Free energy of a spin-1/2 Heisenberg cluster of seven sites

Quantum spins a, b, c, d, e, f, g of size 1/2 have H = ΣJ S·S′ = a·b + a·f + a·g + b·g + c·d + c·e + c·g + d·e + e·g + f·g. With ħ and Boltzmann's constant 1, bound F = −T ln Z at T = 1.

Bounds are rounded outwards (lower ones down, upper ones up), and the gaps between them come from the printed numbers.

There are 2⁷ = 128 states. With X = S(S + 1) = 3/4, the means mₙ of Hⁿ over them are m₁ = 0, m₂ = ΣJ²XX′/3 = (10×(3/4)²)/3 = 15/8 and, with four triangles, abg, afg, cde and ceg, m₃ = (2/3)ΣΠ(JX) − ΣJ³XX′/6 = (2/3)(4×27/64) − (45/8)/6 = 3/16. Exact integer traces give the next ones as 123/16, 75/64, 2619/64, 105/128.

Adding angular momenta, a·(b + f + g) ≥ −5/4, g·(b + c + e + f) ≥ −3/2 and (c·d + c·e + d·e) ≥ −3/4, so H ≥ −7/2. Parallel spins give the ceiling 5/2.

Z/128 is the mean over the spectrum of φ(x) = exp(−x), whose derivatives alternate in sign. A Gauss, Radau or Lobatto rule replaces the spectrum by a few weighted nodes with the same first K moments. It fixes none, one or both of those two ends as nodes, and the others are the roots of an orthogonal polynomial. By Hermite's remainder it overestimates Z if it has a node at −7/2, and otherwise underestimates it.
K = 2: Radau gives (15/113) φ(−7/2) + (98/113) φ(15/28) ≈ 4.3959 + 0.5076, so F ≥ −6.442.
   Radau gives (10/13) φ(−3/4) + (3/13) φ(5/2) ≈ 1.6285 + 0.0189, so F ≤ −5.351.
K = 3: Lobatto gives (15/256) φ(−7/2) + 0.7673 φ(−3/10) + (39/224) φ(5/2) ≈ 1.940 + 1.036 + 0.014, so F ≥ −5.948.
   Gauss, from the roots of 40x² − 4x − 75, gives 0.518245 φ((1 − √751)/20) + 0.4818 φ((1 + √751)/20) ≈ 1.9404 + 0.1164, so F ≤ −5.573.
K = 4: Radau, from the roots of 1716x² − 1412x − 2553, gives 0.02839 φ(−7/2) + 0.6025 φ(−0.8758) + 0.36913 φ(1.6987) ≈ 0.940 + 1.446 + 0.068, so F ≥ −5.750.
   Radau, from the roots of 660x² + 820x − 573, gives 0.32863 φ(−1.741) + 0.55275 φ(0.4986) + 0.11862 φ(5/2) ≈ 1.874 + 0.336 + 0.010, so F ≤ −5.649.
K = 5: Lobatto, from the roots of 18568x² + 10934x − 19761, gives 0.01343 φ(−7/2) + 0.4189 φ(−1.367) + 0.4643 φ(0.7784) + 0.1034 φ(5/2) ≈ 0.445 + 1.644 + 0.213 + 0.008, so F ≥ −5.690.
   Gauss, from the roots of 1772x³ − 22x² − 7263x − 291, gives 0.2262 φ(−1.998) + 0.5428 φ(−0.04009) + 0.2310 φ(2.050) ≈ 1.668 + 0.565 + 0.030, so F ≤ −5.668.
K = 6: Radau, from the roots of x³ − 0.85102x² − 3.4087x + 1.0834, gives 0.008061 φ(−7/2) + 0.31883 φ(−1.6365) + 0.4892 φ(0.3031) + 0.1839 φ(2.184) ≈ 0.267 + 1.638 + 0.361 + 0.021, so F ≥ −5.680.
   Radau, from the roots of x³ + 1.79899x² − 1.84823x − 1.73685, gives 0.13269 φ(−2.2758) + 0.44765 φ(−0.66716) + 0.33074 φ(1.1439) + 0.088915 φ(5/2) ≈ 1.292 + 0.872 + 0.105 + 0.007, so F ≤ −5.674.

Twenty traces took <0.01 s. Gaps are relative to −T ln 128 − F, which is 0.824 at the last row's midpoint.
K | F ≥ | F ≤ | gap
6 | −5.6792 | −5.6748 | 0.53%
7 | −5.67686 | −5.67607 | 0.096%
8 | −5.67648 | −5.67634 | 0.017%
9 | −5.676397 | −5.676379 | 0.0022%
10 | −5.6763875 | −5.6763852 | 0.00028%
11 | −5.67638586 | −5.67638566 | 2.4×10⁻⁵%
For the lower bound at K = 6, the bond-by-bond floor −15/2 gives −5.7017, and the floor −2.96 from a certified diagonalization gives −5.6777.

The susceptibility has χT = tr M²e^(−H/T)/Z, with M = ΣSᶻ. The same rules bound that trace, on the spectrum weighted by M², and it is divided by the opposite bound on Z. The mean of M² over all states is ΣX/3 = 7/4, that of M²H is (2/9)ΣJXX′ = 5/4, and higher powers of H give 129/32, 401/64, 1209/64, 9265/256. With K = 12:
T | F ≥ | F ≤ | χT ≥ | χT ≤
4 | −19.639 | −19.638 | 1.463 | 1.464
2 | −10.153 | −10.152 | 1.231 | 1.232
1 | −5.677 | −5.676 | 0.908 | 0.909
1/2 | −3.790 | −3.789 | 0.560 | 0.561
1/4 | −3.189 | −3.183 | 0.29 | 0.32